Barta's bound for the XY model on a gyroelongated triangular pyramid

For 7 spins 1/2, H = Σ (−SᵢˣSⱼˣ − SᵢʸSⱼʸ) over 15 bonds: 1–2, 1–3, 1–4, 1–5, 1–7, 2–3, 2–5, 2–6, 2–7, 3–4, 3–6, 3–7, 4–5, 4–6, 5–6. Bound the lowest energy E with total Sᶻ = 1/2, and the step from E to the lowest energy with Sᶻ = 3/2.

Bounds are rounded outwards (lower ones down, upper ones up) unless marked “about”, and the stars' minima are rounded down. Errors and the step's range come from the printed bounds.

Every exchange element is −1/2, though the graph has odd loops, so E ≥ min Hψ/ψ for any ψ > 0 on the 35 configurations with 3 spins down. If a counts antiparallel bonds, ψ = 1 has Hψ/ψ = −0.5a. As a is at most 10 and averages 15×2×3×4/(7×6) = 60/7, −5 ≤ E ≤ −4.285.

Take ψ = tᵃ with t = 1.09. Exchanging an antiparallel bond's spins adds −½t^(the change in a) to the diagonal energy. The worst configuration at each a:
a | configurations | down spins of the worst | Hψ/ψ
10 | 9 | {1,2,4} | −½(3 + 3t⁻¹ + 3t⁻² + t⁻³) ≥ −4.525
9 | 10 | {1,2,3} | −½(6t + 3t⁻²) ≥ −4.533
8 | 9 | {1,3,4} | −½(4t² + 2t + 2) ≥ −4.467
7 | 6 | {1,4,5} | −½(2t³ + 5t²) ≥ −4.266
6 | 1 | {4,5,6} | −½(6t³) ≥ −3.886
So E ≥ −4.533. Raising t worsens the row a = 9, and lowering it a = 10. Numerically, those values of a hold 30% and 34% of the true state's weight.

For comparison, a star of d bonds with Sᶻ = m has its lowest level at −Δ/4 − ½√((d+1)²/4 + (Δ² − 1)m²) if |m| ≤ (d − 1)/2, where Δ = 0 is the zz coupling. Its polarized states, at Δd/4, lie higher. H is half the sum of the stars of 3, 4 and 5 bonds around every site, with the minima −4/4, −½√(2.5² − 1×0.5²) and −6/4, so E ≥ ½(−1 − 3×1.225 − 3×1.5) = −4.5875.

The eigenvector certifies −4.35802 ≤ E ≤ −4.35801. Barta's and Rayleigh's bounds, each optimized, with parameters counted after symmetry and errors relative to that upper end:
  tᵃ (1 parameter): −4.532 (4.0%) and −4.3536 (0.10%)
  a factor per bond and site (5 parameters): −4.379 (0.48%) and −4.35793 (0.0018%)
  + pairs at distance 2 (5 parameters): −4.379 (0.48%) and −4.35793 (0.0018%)
Rayleigh's best t is about 1.115, and at its unrounded value Barta's bound is about −4.60.

With 2 spins down, such functions give [−3.64233, −3.64232]. So by them alone the step lies between −3.64233 + 4.35793 = 0.7156 and −3.64232 + 4.379 = 0.73668. That sector's eigenvector certifies [−3.64233, −3.64232], and the two eigenvectors narrow the difference to [0.71568, 0.7157].